Relaxation rate of a facilitated spin chain with additive rates

In equilibrium the sites of an infinite chain independently hold 0 or 1, with probabilities 2/3 and 1/3. Site i is redrawn at a rate equal to the number of the sets {i + 2} and {i − 1, i + 1} that hold only 1's. Bound the generator's gap Δ.

All bounds are rounded outwards (lower ones down, upper ones up).

Minus the generator is H = Σhᵢ, where hᵢ = g(1 − average over site i), and the rate g depends on the context, which is written with a dot for that site. A site with 11 on its right is always mobile, so that string can spread to free any site, and only constants are invariant.

On 2 free sites (in parentheses) between fixed ones, the nonzero blocks of H are
0(00,01)01 (and 2 more with this spectrum): [[1,−1], [−2,2]]/3, eigenvalues 0, 1
0(00,01,10,11)10 (and 1 more with this spectrum): [[1,0,−1,0], [0,1,0,−1], [−2,0,3,−1], [0,−2,−2,4]]/3, characteristic polynomial x(x − 1)(3x² − 6x + 1), eigenvalues 0, (3 − √6)/3, 1, (3 + √6)/3
0(00,01,10,11)11: [[2,−1,−1,0], [−2,3,0,−1], [−2,0,4,−2], [0,−2,−4,6]]/3, characteristic polynomial x(x − 1)(3x² − 12x + 10), eigenvalues 0, 1, (6 − √6)/3, (6 + √6)/3
1(00,01,10,11)10: [[1,0,−1,0], [0,2,0,−2], [−2,0,3,−1], [0,−4,−2,6]]/3, characteristic polynomial x(9x³ − 36x² + 35x − 6), eigenvalues 0, 0.217, 1.18, 2.61
1(00,01,10,11)11: [[2,−1,−1,0], [−2,4,0,−2], [−2,0,4,−2], [0,−4,−4,8]]/3, characteristic polynomial x(3x − 4)(3x² − 14x + 12), eigenvalues 0, (7 − √13)/3, 4/3, (7 + √13)/3

On 3 free sites, the slowest blocks of H are
0(000,001,010,011,100,101,110,111)01: [[1,−1,0,0,0,0,0,0], [−2,3,0,0,0,−1,0,0], [0,0,1,−1,0,0,0,0], [0,0,−2,3,0,0,0,−1], [0,0,0,0,1,−1,0,0], [0,−2,0,0,−2,5,0,−1], [0,0,0,0,0,0,1,−1], [0,0,0,−2,0,−2,−2,6]]/3, characteristic polynomial x(x − 1)(3x² − 6x + 1)(27x⁴ − 108x³ + 108x² − 24x + 1), eigenvalues 0, 0.0542, (3 − √6)/3, 0.235, 1, …
1(000,001,010,011,100,101,110,111)01: [[1,−1,0,0,0,0,0,0], [−2,3,0,0,0,−1,0,0], [0,0,2,−1,0,0,−1,0], [0,0,−2,4,0,0,0,−2], [0,0,0,0,1,−1,0,0], [0,−2,0,0,−2,5,0,−1], [0,0,−2,0,0,0,3,−1], [0,0,0,−4,0,−2,−2,8]]/3, characteristic polynomial x(x − 1)(81x⁶ − 648x⁵ + 1854x⁴ − 2352x³ + 1287x² − 228x + 10), eigenvalues 0, 0.0650, 0.203, 1, 1.11, …

Upper bounds. A test function Σₓe^(ikx)uₓ gives Δ ≤ f/S, its Dirichlet form over its variance, per site. Below, [w] is 1 where the string w occurs and 0 elsewhere. For u = [000000] at k = 0, f sums probability × rate × |change|² over one direction of each move that contributes: 00000(1→0)01 64/6561 × 2/3 × 4; 00000(1→0)11 32/6561 × 2/3 × 1; 10000(1→0)01 32/6561 × 2/3 × 1. S is the Fourier sum of the covariances at all distances, and both come from unrounded values. The best few distinct bounds from each length of string, with k the best multiple of π/2 or π/3 for each u:
u | mean | covariance at distance 0, 1, … | k | S | f | Δ ≤
[0] | 2/3 | 2/9 | 0 | 2/9 | 8/81 | 4/9
[00] | 4/9 | 20/81, 8/81 | 0 | 4/9 | 40/243 | 10/27
[01] | 2/9 | 14/81, −4/81 | π | 22/81 | 32/243 | 16/33
[000] | 8/27 | 152/729, 80/729, 32/729 | 0 | 376/729 | 80/729 | 10/47
[100] | 4/27 | 92/729, −16/729, −16/729 | π/2 | 124/729 | 8/243 | 6/31
[0000] | 16/81 | 1040/6561, 608/6561, 320/6561, 128/6561 | 0 | 3152/6561 | 160/2187 | 30/197
[00000] | 32/243 | 0.114, 0.0704, 0.0412, 0.0217, … | 0 | 7840/19683 | 320/6561 | 6/49
[000000] | 64/729 | 0.0801, 0.0508, 0.0313, 0.0183, … | 0 | 0.308 | 640/19683 | 0.106
Optimizing u on 2, 3, 7, 9 sites (2, 4, 64, 256 parameters, 0.5 s) gives Δ ≤ 0.362, 0.146, 0.0607, 0.0491 at k = 0.

Lower bounds. Let εₘ be the least nonzero level of m consecutive terms with the worst fixed boundary. Terms more than 2 apart commute, so their products are ≥ 0, and ‖h‖ ≤ 2. Squaring the block and adding its translates, as Knabe did, then gives Δ ≥ (mεₘ − 2² × 2)/(m − 2), which no length below makes positive. More flexibly, a semidefinite program makes Σᵢⱼhᵢhⱼ/(m − |i − j|) − γΣhᵢ/m + Y⊗1 − 1⊗Y ≥ 0 on the block, where Y acts on the excited states of m − 1 terms, within each class of strings that they connect. Over all translates Y cancels and only distant products are missing, so H² ≥ γH and Δ ≥ γ.
m | largest matrix | εₘ ≥ | that boundary | unknowns in Y | γ | seconds
3 | 8 | 0.0541 | 0…01 | 33 | fails (≈ −0.64) | 0.04
4 | 16 | 0.0229 | 0…01 | 181 | fails (≈ −0.42) | 0.07
5 | 32 | 0.0470 | 0…01 | 789 | fails (≈ −0.040) | 0.5
6 | 64 | 0.0316 | 0…01 | 3285 | fails (≈ −0.018) | 7
7 | 128 | 0.0423 | 0…01 | – | not run | 0.07
8 | 256 | 0.0336 | 0…01 | – | not run | 0.2

So Δ ≤ 0.0491, and none of these lower bounds is positive.